A stack of two layers of electrons

Fermions with the Coulomb interaction fill parallel planes, each with density 1/(πr_s²) and a neutralizing background in that plane, with no tunnelling. In Hartree units, we bound the ground-state energy per particle, ε, for d = 3, 10 and 20.

Layer | Height z | Charge | r_s | Flavours | Mass
1 | 0 | −1 | 6 | 2 | 0.5
2 | d | −1 | 20 | 6 | 1

Bounds on ε are rounded outwards (lower ones down, upper ones up). Gaps and the trial's gain come from the printed numbers.

A layer with ν flavours has kinetic energy at least t = 1/(ν m r_s²), and its Fermi sea has the exchange energy −8/(3π√ν r_s). From above, each layer is independently a sea, a polarized sea or a crystal (a polarized determinant of Gaussians on a triangular lattice). Let x be its share of the particles.

Layer | Share x | t | Exchange | Best state | Kinetic | Potential
1 | 100/109 | 0.0278 | −0.100 | polarized | 0.0556 | −0.1415
2 | 9/109 | 0.000417 | −0.0173 | crystal | 0.00592 | −0.0506
So Σxt = 0.0255 and ε ≤ −0.082.

From below (Onsager, Lieb–Narnhofer), smear each charge of layer i, and its background, over a ball of radius Rᵢ, and let zᵢⱼ be the layers' distances. By Newton's theorem that can only lower repulsion. The smeared energy is positive, once the self-energies 3x/(5R) are added. A sheet's potential is −2πn|z|, so unsmearing the backgrounds costs xᵢ⟨|zᵢⱼ + h − h′| − zᵢⱼ⟩/r_s,j² for each ordered pair of layers, h and h′ being heights in their balls. Within a layer that's 18xR/(35r_s²). For hollow shells 3/5 and 18/35 become 1/2 and 2/3.

d = 3 | 1 | 2
R | 6.3 | 6.8
R/r_s | 1.1 | 0.34
self-energy | 0.0874 | 0.0073
own background | 0.0826 | 0.0007
The overlap 1–2 (6.3 + 6.8 > 3) costs 0.0053. So ε ≥ 0.0255 − 0.0947 − 0.0833 − 0.0053, which certifies −0.158.

d = 10 | 1 | 2
R | 6.4 | 11.4
R/r_s | 1.1 | 0.57
self-energy | 0.0860 | 0.0043
own background | 0.0839 | 0.0012
The overlap 1–2 (6.4 + 11.4 > 10) costs 0.0007. So ε ≥ 0.0255 − 0.0903 − 0.0851 − 0.0007, which certifies −0.151.

d = 20 | 1 | 2
R | 6.5 | 18.9
R/r_s | 1.1 | 0.95
self-energy | 0.0847 | 0.0026
own background | 0.0852 | 0.0020
The overlap 1–2 costs less than 0.0001. So ε ≥ 0.0255 − 0.0873 − 0.0872 − 0.0001, which certifies −0.150.

ε ≥ | d = 3 | d = 10 | d = 20
equal shells | −0.166 (R = 5.1) | −0.160 (R = 5.4) | −0.160 (R = 5.4)
unequal shells | −0.166 | −0.158 | −0.156
unequal balls | −0.158 | −0.151 | −0.150
best gap/0.108, the trial's gain over Σxt | 70% | 64% | 63%